Certified correlations of the spin-(1, 1, ½) Heisenberg period-three chain

Each cell n ∈ ℤ has spins aₙ, bₙ and cₙ of lengths 1, 1 and ½ (ħ = 1), and

H = Σₙ [aₙ·bₙ + 2 bₙ·cₙ + 0.5 cₙ·aₙ₊₁].

Bound the mean of O = cₙ·aₙ₊₁, averaged over n, in every ground state, and then other correlations.

Bounds, including those on probabilities, are rounded outwards (lower ones down, upper ones up). Widths and probabilities come from the printed bounds.

The spectrum of O runs from −1 to 0.5. A matrix-product state of bond dimension χ = 48 has energy at most U = −3.5509 per cell. A ground state of H is a trial state for H + tΣₙO, so if that operator's energy is at least L(t), then t⟨O⟩ ≥ L(t) − U.

For t = 1, that operator is the sum of the translates of

K = 0.6 a₁·b₁ + 0.4 a₂·b₂ + 2 b₁·c₁ + 1.5 c₁·a₂.

The lowest sectors of K begin at −4.178 for total spin ½, −3.689 for 3/2 and −2.896 for 5/2. So ⟨O⟩ ≥ (−4.178 + 3.5509)/1 ≥ −0.628.

For t = −0.5, take

K = a₁·b₁ + 2 b₁·c₁.

The cluster also holds a₂, which this operator leaves free but the sectors count. The sectors of K begin at −2 − √2 ≈ −3.4142 for total spin ½, −2 − √2 ≈ −3.4142 for 3/2, −1.618 for 5/2 and 2 for 7/2. So ⟨O⟩ ≤ (−3.415 + 3.5509)/(−0.5) ≤ −0.271.

Averaged over translations, any state's density matrix on the consecutive sites a₁, b₁, c₁, a₂, b₂, c₂, a₃, b₃ (written a₁…b₃) has equal marginals on its first and last five spins. Minimizing the energy over all such matrices, at round values of t picked with hindsight from the optimization below, gives:

t | L(t) | ⟨O⟩
−1 | −3.501 | ≤ −0.049
−0.5 | −3.415 | ≤ −0.271
−0.2 | −3.4966 | ≤ −0.271
0.2 | −3.6537 | ≥ −0.514
0.5 | −3.804 | ≥ −0.507
1 | −4.105 | ≥ −0.555

With t optimized for each side, and shown rounded, the interval closes as follows. Each row rests on separate certificates, which are not printed. Widths are fractions of the operator's spectral range.

best cluster tried of each length, by L(0) | L(0) | best t (lower, upper) | ⟨O⟩ | width | time
a₁…a₂ | −3.629 | 0.827, −0.50 | −0.728 to −0.273 | 30% | 0.08 s
a₁…b₂ | −3.611 | 0.78, −0.50 | −0.623 to −0.273 | 23% | 0.1 s
a₁…c₂ | −3.611 | 0.78, −0.50 | −0.623 to −0.273 | 23% | 0.2 s
a₁…a₃ | −3.572 | 0.379, −0.348 | −0.511 to −0.281 | 15% | 0.5 s
a₁…b₃ | −3.569 | 0.342, −0.32 | −0.499 to −0.284 | 14% | 3 s

Without any U, a₁…b₃ allows −1 to 0.5; with U = −2.24999 (χ = 1), −0.995 to 0.5; with U = −3.467 (χ = 2), −0.637 to −0.105; with U = −3.538 (χ = 4), −0.532 to −0.249.

The same method bounds other means. The last two columns, from the density matrix that gives L(0) and from the trial state, are uncertified.

operator | spectral range | proved on a₁…b₃ | width | at L(0) | trial state
aₙ·bₙ | 3 | −1.634 to −1.481 | 5.1% | −1.560 | −1.545
bₙ·cₙ | 1.5 | −0.953 to −0.845 | 7.2% | −0.906 | −0.914
cₙ·aₙ₊₁ | 1.5 | −0.499 to −0.284 | 14% | −0.393 | −0.356
(aₙ·bₙ)² | 3 | 2.464 to 2.906 | 15% | 2.688 | 2.644
aₙ·cₙ | 1.5 | 0.441 to 0.496 | 3.7% | 0.477 | 0.470
bₙ·aₙ₊₁ | 3 | 0.418 to 0.706 | 9.6% | 0.569 | 0.513
cₙ·bₙ₊₁ | 1.5 | 0.130 to 0.308 | 12% | 0.223 | 0.200
aₙ·aₙ₊₁ | 3 | −1.005 to −0.694 | 10% | −0.863 | −0.749
bₙ·bₙ₊₁ | 3 | −0.555 to −0.177 | 13% | −0.365 | −0.320

These averages over n have consequences. The spins aₙ and bₙ are entangled for at least some n, as −1.481 < −1, the limit for separable states. The spins bₙ and cₙ are entangled for at least some n, as −0.845 < −0.5. The spins cₙ and aₙ₊₁ add up to ½ with mean probability 52.2 to 66.6%.